Building the Kantorovich potential of three electrons on 10 sites of a kagome lattice

A finite lattice model has three electrons, at most one per site. Along two unit vectors at 60°, the sites are A (2,0), B (3,0), C (2,1), D (0,2), E (1,2), F (3,2), G (0,3), H (2,3), J (0,4), K (1,4):

    A B
     C
  D E   F
   G   H
    J K

The Coulomb pair energy 60/r is rounded to w = 60, 35, 30, 23, 20, 17, 17 at squared distances r² = 1, 3, 4, 7, 9, 12, 13. The mean occupations are ρ = A 0.3, B 0.2, C 0.1, D 0.5, E 0.3, F 0.4, G 0.5, H 0.2, J 0.4, K 0.1. A plan is a mixture of configurations (lists of occupied sites) with these means, and V is the least mean repulsion of any plan. No quantum state with these occupations has less.

The pair energies are
   B  C  D  E  F  G  H  J  K
A 60 60 30 35 23 23 20 17 17
B    60 23 30 30 20 23 17 17
C       35 60 35 30 30 23 23
D          60 20 60 23 30 23
E             30 60 35 35 30
F                23 60 23 30
G                   30 60 35
H                      35 60
J                         60

Given any potential u on the sites, call a configuration's repulsion minus its sum of u its net energy. If c is the lowest of the 120 net energies, averaging gives V ≥ c + Σ u_i ρ_i. Start from the Hartree potential Σ_{j≠i} w_ij ρ_j, rounded: u = A 77, B 80, C 112, D 92, E 119, F 71, G 105, H 95, J 89, K 97. The lowest is CGK, with c = 88 − 112 − 105 − 97 = −226, so V ≥ −226 + 277.2 = 51.2.

If every lowest configuration has at most k electrons in a set S, but ρ(S) > k, raising u on S by δ gains δ(ρ(S) − k), until a fuller configuration ties. Each step scans many sets for an S with a large gain. It lists the configurations that are lowest, then one that ties with them soonest and its present net energy.
1. S = ADFGJ has ρ = 2.1 but gets 1 from CGK. AFG has 3 there, at 69 − 77 − 71 − 105 = −184, so δ = 42/2 = 21. Now u = (98, 80, 112, 113, 119, 92, 126, 95, 110, 97), c = −247, V ≥ 74.3.
2. S = BDEG has ρ = 1.5 but gets 1 from AFG, CDJ, CGK. BDJ has 2 there, at 70 − 80 − 113 − 110 = −233, so δ = 14. Now u = (98, 94, 112, 127, 133, 92, 140, 95, 110, 97), c = −261, V ≥ 81.3.
3. S = DEFHK has ρ = 1.5 but gets 1 from AFG, BDJ, CDJ, CGK. DFG has 2 there, at 103 − 127 − 92 − 140 = −256, so δ = 5. Now u = (98, 94, 112, 132, 138, 97, 140, 100, 110, 102), c = −266, V ≥ 83.8.
4. S = E has ρ = 0.3 but gets none from AFG, BDJ, CDJ, CGK, DFG, DFJ. BEG has 1 there, at 110 − 94 − 138 − 140 = −262, so δ = 4. Now u = (98, 94, 112, 132, 142, 97, 140, 100, 110, 102), c = −266, V ≥ 85.
5. S = ADEHK has ρ = 1.4 but gets 1 from AFG, BDJ, BEG, CDJ, CGK, DFG, DFJ, EFG. AGH has 2 there, at 73 − 98 − 140 − 100 = −265, so δ = 1. Now u = (99, 94, 112, 133, 143, 97, 140, 101, 110, 103), c = −267, V ≥ 85.4.
6. S = ADE has ρ = 1.1 but gets at most 1 from AFG, AGH, AGK, BDJ, BDK, BEG, CDJ, CDK, CGK, DFG, DFJ, EFG. DEK has 2 there, at 113 − 133 − 143 − 103 = −266, so δ = 1. Now u = (100, 94, 112, 134, 144, 97, 140, 101, 110, 103), c = −268, V ≥ 85.5.

The lowest configurations can now be mixed into ρ, and such a plan attains the bound:
probability | configuration | repulsion | sum of u
0.2 | AGH | 23 + 20 + 30 = 73 | 341
0.2 | BDJ | 23 + 17 + 30 = 70 | 338
0.2 | EFG | 30 + 60 + 23 = 113 | 381
0.1 | AFG | 23 + 23 + 23 = 69 | 337
0.1 | CDJ | 35 + 23 + 30 = 88 | 356
0.1 | DEK | 60 + 23 + 30 = 113 | 381
0.1 | DFJ | 20 + 30 + 23 = 73 | 341
Hence V = 0.2·73 + 0.2·70 + 0.2·113 + 0.1·69 + 0.1·88 + 0.1·113 + 0.1·73 = 85.5, which is 52.71 below the mean field, Σ_{i<j} w_ij ρ_i ρ_j = 138.21. Relative to that 52.71, the gap was 65% initially, 21% after step 1, 3.2% after step 3 and 0.19% after step 5.

Other starting points would have given:
trial potential | u, rounded | lowest | V ≥ | gap
zero | 0, 0, 0, 0, 0, 0, 0, 0, 0, 0 | AFJ, BDK | 63 | 43%
the Fermi–Amaldi potential, 2/3 of Σ_{j≠i} w_ij ρ_j | 51, 53, 75, 61, 79, 47, 70, 63, 59, 65 | CGK | 62.1 | 44%
the potential of ρ less the one unit of charge nearest the site (its own first) | 45, 44, 61, 62, 77, 47, 75, 54, 53, 50 | AGH | 74.8 | 20%